Lehmann's bounds on three ¹A₁′ levels of H₆⁴⁺ (centred trigonal bipyramid, R = 1.25 bohr)

Two electrons move in the continuum around fixed nuclei: H(2) and H(3) are the poles of a trigonal bipyramid and H(4), H(5) and H(6) its equator, all at a distance R from H(1) at its centre, where R = 1.25. In atomic units Ĥ = h₁ + h₂ + 1/r₁₂, with h = −∇²/2 − 1/r_H(1) − 1/r_H(2) − 1/r_H(3) − 1/r_H(4) − 1/r_H(5) − 1/r_H(6). Energies omit the nuclear repulsion, 5·1/1.25 + 6·1/1.7678 + 3·1/2.1651 + 1/2.5 ≈ 9.180. The point group is D3h, with H(1) at (0, 0, 0), H(2) at (0, 0, 1.25) and H(4) at (1.25, 0, 0) and the others placed by symmetry. In the sector ¹A₁′ (totally symmetric), the levels are E₀ ≤ E₁ ≤ …, with each multiplet counted once. Enclose the lowest few together.

Energy bounds are rounded outwards (lower ones and ρ down, upper ones up), and certified gaps are rounded up. Heights above E₀ and their percentages come from the printed bounds.

The states of h below −0.85 are counted by the eigenvalues above 1 of its Birman–Schwinger kernel. Expanding that in 1710 Sturmians, with a bound on the rest, shows that eigenvalue number 30 is at most 0.966, so there are only 29: 6×a₁′ + 4×a₂″ + 6×e′ + 3×e″ + a₂′. Gaussian orbitals |i⟩ approximate those, and 2×a₁′ + e′ + e″ more allow for correlation. Bounds on their residuals prove h ≥ Σ eᵢ|i⟩⟨i| − 0.85(1 − P), where P projects on all 35. These are the main ones used below, with their radius about the centre of charge, their mean inverse distance from each kind of centre (which shows where they sit) and their e:

orbital | √⟨r²⟩ | ⟨1/r_H(1)⟩ | ⟨1/r_H(2)⟩ | ⟨1/r_H(4)⟩ | e
1a₁′ | 1.05 | 1.42 | 0.79 | 0.78 | −4.228
1a₂″ | 1.52 | 0.80 | 0.96 | 0.58 | −2.994
1e′ | 1.54 | 0.79 | 0.58 | 0.80 | −2.891
2a₁′ | 2.04 | 0.84 | 0.69 | 0.51 | −2.171
3a₁′ | 2.0 | 0.67 | 0.66 | 0.63 | −2.109
4a₁′ | 3.7 | 0.48 | 0.35 | 0.37 | −1.243
5a₁′ | 3.6 | 0.36 | 0.37 | 0.36 | −1.144

Without repulsion a configuration has its bare energy, the sum of its e. A state with an electron outside P is only known to lie above −4.228 − 0.85 = −5.078, a ceiling on every bound from these orbitals. Bazley's projection restores part of the repulsion: by Cauchy–Schwarz, 1/r₁₂ is at least the operator that is (Q r₁₂ Q)⁻¹ on a set Q of configurations and 0 elsewhere, so that replacement lowers every level.

Alone in Q, a configuration is lifted by 1/⟨r₁₂⟩, which is less than its true ⟨1/r₁₂⟩, while the others stay at their bare energies. The lowest few are:

sector | configuration | bare | ⟨r₁₂⟩ | bare + 1/⟨r₁₂⟩ | ⟨1/r₁₂⟩
¹A₁′ | (1a₁′)² | −4.228 − 4.228 = −8.456 | 1.362 | −7.72 | 0.952
¹A₁′ | 1a₁′ 2a₁′ | −4.228 − 2.171 = −6.399 | 2.065 | −5.91 | 0.710
¹A₁′ | 1a₁′ 3a₁′ | −4.228 − 2.109 = −6.337 | 2.043 | −5.85 | 0.650
¹A₁′ | (1a₂″)² | −2.994 − 2.994 = −5.988 | 1.937 | −5.47 | 0.725
¹A₁′ | (1e′)² | −2.891 − 2.891 = −5.782 | 1.873 | −5.25 | 0.771
¹A₁′ | 1a₁′ 4a₁′ | −4.228 − 1.243 = −5.471 | 3.565 | −5.19 | 0.406
¹A₁′ | 1a₁′ 5a₁′ | −4.228 − 1.144 = −5.372 | 3.484 | −5.08 | 0.355

That projection supplies a ρ ≤ Eₙ. Take the lowest n Ritz functions ψ of K correlated Gaussians, with upper bounds λ and residuals r = (Ĥ − λ)ψ. If their matrix of (Ĥ − x)(Ĥ − ρ) has k negative eigenvalues, then at least k levels lie between x and ρ, so Eₙ₋ₖ > x. That is Lehmann's bound. Even with half its kinetic energy, h is certified to stay above −5.1. So with T the electrons' kinetic energy and any s > 0, Ĥ + c ≥ (T + s)/2 for c = 10.2 + s/2. Dividing the product by Ĥ + c gives a weighted bound, in which (ρ + c)μ takes the place of ‖r‖² when x is near λ, for a certified μ ≥ 2⟨r|(T + s)⁻¹|r⟩. For comparison, "one by one" estimates the gap from applying that to single functions from the top down, each taking as its ρ the better of the result for the level above and Bazley's bound on it.

¹A₁′ has 8·9/2 (a₁′⊗a₁′) + 4·5/2 (a₂″⊗a₂″) + 7·8/2 (e′⊗e′) + 4·5/2 (e″⊗e″) + 1·2/2 (a₂′⊗a₂′) = 85 configurations. With Q made from the lowest orbitals:

orbitals | size of Q | E₀ ≥ | E₁ ≥ | E₂ ≥ | E₃ ≥
1 | 1 | −7.722 | −6.399 | −6.337 | −5.988
2 | 2 | −7.711 | −6.399 | −6.337 | −5.782
4 | 3 | −7.692 | −6.399 | −6.337 | −5.471
5 | 5 | −7.668 | −6.337 | −5.879 | −5.471
8 | 10 | −7.660 | −5.878 | −5.836 | −5.471
13 | 16 | −7.653 | −5.873 | −5.833 | −5.471
18 | 32 | −7.647 | −5.857 | −5.819 | −5.362
29 | 59 | −7.644 | −5.854 | −5.814 | −5.356
31 | 74 | −7.632 | −5.840 | −5.794 | −5.349
35 | 85 | −7.629 | −5.839 | −5.793 | −5.344

Take n = 3, ρ = −5.344, s = 2 and c = 11.2. In brackets is each Ritz value's gap to its weighted lower bound, with both rounded outwards:

K | λ₀ | λ₁ | λ₂ | seconds
3 | −7.427 (0.829) | −5.656 (2.476) | −5.617 (2.380) | 0.2
6 | −7.540 (0.279) | −5.728 (1.990) | −5.646 (1.657) | 0.5
12 | −7.560 (0.141) | −5.774 (1.016) | −5.709 (0.916) | 1.2
24 | −7.579 (0.037) | −5.802 (0.326) | −5.743 (0.233) | 3.8
48 | −7.5834 (0.0083) | −5.813 (0.077) | −5.749 (0.054) | 14
96 | −7.5844 (0.0014) | −5.815 (0.012) | −5.7507 (0.0100) | 56

At K = 96, the certified gaps compare with the estimates from the matrix's diagonal alone:

level | ‖r‖²/(ρ − λ) | unweighted gap | μ(ρ + c)/(ρ − λ) | weighted gap | one by one
E₀ | 0.229/2.2404 ≈ 0.10 | 0.11 | 0.000504·5.856/2.2404 ≈ 0.0013 | 0.0014 | 0.0015
E₁ | 0.244/0.471 ≈ 0.52 | 0.53 | 0.000896·5.856/0.471 ≈ 0.011 | 0.012 | 0.090
E₂ | 0.192/0.4067 ≈ 0.47 | 0.47 | 0.000688·5.856/0.4067 ≈ 0.0099 | 0.0100 | 0.0099

level | leading configurations (uncertified) | best enclosure | height above E₀
E₀ | (1a₁′)² 97% | [−7.5858, −7.5844] | —
E₁ | 1a₁′ 3a₁′ 47%, 1a₁′ 2a₁′ 39% | [−5.827, −5.815] | [1.7574, 1.7708] (±0.38%)
E₂ | 1a₁′ 2a₁′ 48%, 1a₁′ 3a₁′ 40% | [−5.7607, −5.7507] | [1.8237, 1.8351] (±0.31%)